Bosons with three-body repulsion on the stacked kagome lattice at filling 2

Each site of the infinite stacked kagome lattice (kagome layers directly above one another) holds any number of bosons, n = b†b. A site has 4 in-plane bonds and 2 interlayer bonds.
H = −Σ_in-plane K_ij − ½ Σ_interlayer K_ij + Σ u_i, with K_ij = b_i†b_j + h.c. and u = (10/3)n(n − 1)(n − 2).
Bound e, the lowest energy per site at mean density ⟨n⟩ = 2.

Bounds and percentage ranges are rounded outwards (lower ends down, upper ends up). Gaps and other percentages come from the printed numbers.

Anderson's bound writes H as a sum of overlapping cluster Hamiltonians h, each at least its lowest level. A chemical potential handles the density: replacing u by v = u − 2.1n shifts e by −4.2. Each h conserves N = Σ n, so small N can be diagonalized (levels at or near the minimum are rounded down, to certified floors). For the tail of large N, h is bounded by a sum of one-site floors, since ±K_ij ≤ n_i + n_j.
An in-plane bond has h = −K₁₂ + 0.2(v₁ + v₂). On |2, 2⟩, |3, 1⟩, |4, 0⟩ (symmetrized) it is [−1.68, −2√3, 0; −2√3, 2.32, −2; 0, −2, 14.32]. For N = 0…4 the lowest levels are 0, −1.42, −2.84, −3.724, −3.7366. For whole n the floor is (2/3)n³ − 2n² − (13/150)n ≥ 3n − 9.26 on each end, so h ≥ 3N − 18.52, which is at least −3.52 from N = 5 on.
An interlayer bond has 1/2 times the h of an in-plane bond.
So e ≥ 4.2 + 2 × (−3.7366) − 1.8683 ≥ −5.142.

For the star of bonds around a site, let h be 0.58u − 4.85n at the centre, plus the mean of 0.35u − 2.8n − 2K over its 4 in-plane neighbours, plus the mean of 0.07u − 0.63n − 0.5K over its 2 interlayer neighbours. For N = 0…17 the lowest levels are 0, −5.103, −10.206, −11.641, −12.955, −14.155, −15.248, −16.229, −17.089, −17.816, −18.42, −18.933, −19.36, −19.683, −19.8552, −19.813, −19.542, −19.03, and none is below −18.240 from there to N = 22. For whole n the floor is (29/15)n³ − 5.8n² − (209/60)n ≥ 3n − 20.7 on the centre, (7/24)n³ − 0.875n² − (37/60)n ≥ 3n − 10.85 on each of 4 tips and (7/60)n³ − 0.35n² − (199/600)n ≥ 3n − 11.46 on each of 2 tips, so h ≥ 3N − 87.02, which is at least −18.02 from N = 23 on. The stars add up to H with u replaced by u − 8.28n, so e ≥ 16.56 − 19.8552 ≥ −3.296.

Trial states bound e from above. The best Gutzwiller product of one-site states that was found has probabilities P(0), P(1), … ≈ 0.008, 0.164, 0.652, 0.172, 0.004, <0.001, … with |⟨b⟩| = 1.13. From its unrounded amplitudes, on-site energy 3.7843 and hopping −6.4256 give e ≤ −2.641. Products of clusters of 2 sites, holding 1/4 of the in-plane bonds, give −2.685. Those of 3 sites, holding 1/2 of the in-plane bonds, give −2.741.

In the table, a cluster's bonds first have equal weights within a class, each with its share of its ends. Then each u, n and bond gets its own weight. The chemical potential is optimized for every entry. Sectors up to the listed N (lower for a row's smaller clusters) are certified one by one, on symmetric states, which hold the lowest level by Perron–Frobenius. A star's rim is the bonds among its tips. Gaps from the reweighted bounds to −2.741 are relative to T = 6.47, the size of the hopping energy in the cluster product.
clusters | sites | N ≤ | states in the largest sector | e ≥ (equal) | e ≥ (reweighted) | gap | seconds
bonds | 2, 2 | 24 | 13 | −5.142 | −5.142 | 37% | 0.2
triangles + interlayer bonds | 3, 2 | 9 | 12 | −4.400 | −4.397 | 26% | 0.2
4-rings | 4 | 12 | 119 | −4.207 | −4.207 | 23% | 0.2
stars | 7 | 24 | 24492 | −3.324 | −3.295 | 8.6% | 45
stars with their rims | 7 | 24 | 51324 | −3.408 | −3.293 | 8.5% | 140

Once averaged over the lattice's symmetries, a state has the same ⟨n⟩, ⟨u⟩ and ⟨K⟩ throughout each class, and reweighting exploits that. The optimum of the equally weighted stars with their rims has these uncertified averages:
part | averages | its best share of the class's u or K
α: 1 site of degree 6 | ⟨n⟩ = 2.00, ⟨u⟩ = 3.57 | 0.56
β: 4 sites of degree 2 | ⟨n⟩ = 2.00, ⟨u⟩ = 3.31 | 0.37
γ: 2 sites of degree 1 | ⟨n⟩ = 1.99, ⟨u⟩ = 2.59 | 0.07
4 in-plane bonds α–β | ⟨K⟩ = 2.65 | 0.96
2 interlayer bonds α–γ | ⟨K⟩ = 2.54 | 1.00
2 in-plane bonds β–β | ⟨K⟩ = 2.90 | 0.04
After reweighting, ⟨u⟩ = 3.46 on sites, ⟨K⟩ = 2.72 on in-plane bonds and ⟨K⟩ = 2.61 on interlayer bonds. Leaving the weights of n, of u or of the bonds unoptimized gives −3.343, −3.379 or −3.387. With all weights free, also making equivalent sites agree on every P(n) up to n = 5 gives −3.291. At the reweighted optimum (−3.293) the 7-site cluster has N = 14, and P(n) ≈ 0.007, 0.153, 0.677, 0.160, 0.003, <0.001, … on a site of degree 6, against 0.008, 0.162, 0.656, 0.170, 0.004, <0.001, … in the cluster product. Thus −3.291 ≤ e ≤ −2.741, and the Gutzwiller bound is too high by 1.5% to 11% of T.

With the hopping scaled by s, using reweighted 4-rings:
s | e ≥ | Gutzwiller e ≤ | its largest |⟨b⟩|
1/4 | −0.315 | 0.000 | 0
1/2 | −1.207 | −0.130 | 0.70
3/4 | −2.553 | −1.162 | 1.03
5/4 | −6.058 | −4.334 | 1.19
3/2 | −8.035 | −6.158 | 1.22
2 | −12.218 | −10.054 | 1.27
As e is concave in s, the true hopping energy at s = 1 is at least (−12.218 + 2.741)/1 = −9.477 and at most (−2.741 + 0.315)/0.75 < −3.234.